Critical couplings of the finite-range well (1 − √r)²/r^(3/2), from Birman–Schwinger traces

In the continuum in three dimensions, H = −∇² − g v(r) (ħ = 1, mass ½), with v(r) = (1 − √r)²/r^(3/2) for r < 1 and v = 0 beyond. Bound states with ℓ = 0 appear at couplings g₁ < g₂ < …. Bound the first two from the sums Tₙ = Σⱼ gⱼ⁻ⁿ, then repeat for ℓ = 1 and for ℓ = 2.

Bounds are rounded outwards (lower ones down, upper ones up). Percentages come from the printed numbers.

At zero energy the radial function is f, with f″ + 2f′/r = −g v f and f(0) = 1. It joins 1/r at r = 1 when the Jost function D(g) = f(1) + f′(1) vanishes. In f = Σ(−g)ⁿfₙ, with f₀ = 1, the step from v fₙ to fₙ₊₁ turns r^p into r^(p+2)/((p + 2)(p + 3)). With D = Σ(−g)ⁿdₙ, so that dₙ₊₁ = ∫₀¹ r v fₙ dr:

v f₀ = 1/r^(3/2) − 2/r + 1/√r
f₁ = 4√r/3 − r + 4r^(3/2)/15
d₁ = 2 − 2 + 2/3 = 2/3 ≈ 0.6666667
v f₁ = 4/(3r) − 11/(3√r) + 18/5 − 23√r/15 + 4r/15
f₂ = 2r/3 − 44r^(3/2)/45 + 3r²/5 − 92r^(5/2)/525 + r³/45
d₂ = 4/3 − 22/9 + 9/5 − 46/75 + 4/45 = 37/225 ≈ 0.1644444
v f₂ = 2/(3√r) − 104/45 + 29√r/9 − 3706r/1575 + 1532r^(3/2)/1575 − 346r²/1575 + r^(5/2)/45
f₃ = 8r^(3/2)/45 − 52r²/135 + 116r^(5/2)/315 − 1853r³/9450 + 6128r^(7/2)/99225 − 173r⁴/15750 + 4r^(9/2)/4455
d₃ = 4/9 − 52/45 + 58/45 − 3706/4725 + 3064/11025 − 173/3150 + 2/405 = 4241/198450 ≈ 0.02137062
d₄ ≈ 0.001718258, d₅ ≈ 0.00009394859, d₆ ≈ 3.719958×10⁻⁶

Decimals are shown rounded, and later steps use unrounded values. D is the determinant Π(1 − g/gⱼ) of a positive kernel, so T₁ = d₁, T₂ = d₁T₁ − 2d₂, and so on by Newton's identities:

T₂ = 4/9 − 74/225 = 26/225 ≈ 0.1155556
T₃ = 52/675 − 74/675 + 4241/66150 = 139/4410 ≈ 0.03151927
T₄ = 139/6615 − 962/50625 + 4241/297675 − 18566809/2701400625 = 3621587/385914375 ≈ 0.009384431
T₅ ≈ 0.002866850, T₆ ≈ 0.0008833607

Positivity means Tₙ^(−1/n) < g₁ < Tₙ₋₁/Tₙ. By Bonferroni's inequalities, the first zero of D cut off at order n is a lower bound for odd n and an upper one for even n. A validated node count gives 3.22982 < g₁ < 3.22983, and brackets give each printed bound's relative error, from the middle of that interval.

n | Tₙ^(−1/n) | Tₙ₋₁/Tₙ | zero at order n
1 | 1.50 (54%) | none | 1.50 (54%)
2 | 2.94 (9.0%) | 5.77 (79%) | none
3 | 3.165 (2.0%) | 3.67 (14%) | 2.61 (19%)
4 | 3.212 (0.55%) | 3.36 (4.0%) | none
5 | 3.2249 (0.15%) | 3.274 (1.4%) | 3.189 (1.3%)
6 | 3.2283 (0.047%) | 3.246 (0.50%) | 3.2344 (0.14%)

Four traces also define a 2×2 Ritz problem, (T₁ − gT₂)(T₃ − gT₄) = (T₂ − gT₃)², or g² − 28.73903g + 84.21160 = 0. Its roots G₁ ≈ 3.31188 and G₂ ≈ 25.427 give g₁ ≤ 3.312, 1.6 times closer than T₃/T₄, and g₂ ≤ 25.5. Taking G₂⁻⁴ ≈ 2.39×10⁻⁶ out of T₄ raises that trace's bound from 3.21290 to g₁ ≥ 3.21311, which removes 1.2% of its error. Taking G₁⁻² ≈ 0.091170 out of T₂ gives g₂ ≥ 6.40, which is 26% below the node count's g₂ ≈ 8.6300.

For ℓ = 1, the divisor is (p + 2)(p + 5) and D = f(1) + f′(1)/3:
v f₀ = 1/r^(3/2) − 2/r + 1/√r
f₁ = 4√r/7 − r/2 + 4r^(3/2)/27
d₁ = 2/3 − 2/3 + 2/9 = 2/9 ≈ 0.2222222
v f₁ = 4/(7r) − 23/(14√r) + 325/189 − 43√r/54 + 4r/27
f₂ = r/7 − 46r^(3/2)/189 + 65r²/378 − 86r^(5/2)/1485 + 2r³/243
d₂ = 4/21 − 23/63 + 325/1134 − 43/405 + 4/243 = 379/17010 ≈ 0.02228101
v f₂ = 1/(7√r) − 100/189 + 101√r/126 − 6707r/10395 + 55387r^(3/2)/187110 − 994r²/13365 + 2r^(5/2)/243
f₃ = 4r^(3/2)/189 − 10r²/189 + 202r^(5/2)/3465 − 6707r³/187110 + 110774r^(7/2)/8513505 − 71r⁴/26730 + 8r^(9/2)/32805
d₃ = 9577/7072758 ≈ 0.001354069
d₄ ≈ 0.00005649309
T₂ = 4/81 − 379/8505 = 41/8505 ≈ 0.004820694
T₃ = 82/76545 − 379/76545 + 9577/2357586 = 2147/11787930 ≈ 0.0001821355
T₄ ≈ 0.0000404745457 − 0.0001074099304 + 0.0003009041483 − 0.0002259723534 ≈ 7.996410×10⁻⁶
Then g² − 167.2510g + 3206.644 = 0, so 18.80 ≤ g₁ ≤ 22.1 and, from T₄, 22.6 ≤ g₂ ≤ 146.

For ℓ = 2, the divisor is (p + 2)(p + 7) and D = f(1) + f′(1)/5:
v f₀ = 1/r^(3/2) − 2/r + 1/√r
f₁ = 4√r/11 − r/3 + 4r^(3/2)/39
d₁ = 2/5 − 2/5 + 2/15 = 2/15 ≈ 0.1333333
v f₁ = 4/(11r) − 35/(33√r) + 162/143 − 7√r/13 + 4r/39
f₂ = 2r/33 − 140r^(3/2)/1287 + 81r²/1001 − 28r^(5/2)/975 + r³/234
d₂ = 4/55 − 14/99 + 81/715 − 14/325 + 4/585 = 269/32175 ≈ 0.008360528
v f₂ = 2/(33√r) − 296/1287 + 3235√r/9009 − 5186r/17325 + 64247r^(3/2)/450450 − 109r²/2925 + r^(5/2)/234
f₃ = 8r^(3/2)/1287 − 148r²/9009 + 2588r^(5/2)/135135 − 2593r³/207900 + 128494r^(7/2)/26801775 − 109r⁴/105300 + 2r^(9/2)/20007
d₃ = 93521/283783500 ≈ 0.0003295505
d₄ ≈ 9.208931×10⁻⁶
T₂ = 4/225 − 538/32175 = 34/32175 ≈ 0.001056721
T₃ = 68/482625 − 538/482625 + 93521/94594500 = 467/31531500 ≈ 0.00001481059
T₄ ≈ 1.97474483×10⁻⁶ − 8.83474636×10⁻⁶ + 0.00004394006934 − 0.00003683572379 ≈ 2.443440×10⁻⁷
Then g² − 435.7412g + 22087.14 = 0, so 44.9 ≤ g₁ ≤ 58.6 and, from T₄, 50.0 ≤ g₂ ≤ 378.

In these two cases node counts give g₁ ≈ 19.743 and 49.692, and g₂ ≈ 31.107 and 66.941, so g₂/g₁ goes from 2.67 to 1.58 and 1.35. Bargmann's 1/T₁ now falls short of g₁ by 77% and 85%, and T₂^(−1/2) by 27% and 38%. Since 25.5 < 44.9, the second ℓ = 0 level binds before the first ℓ = 2 level.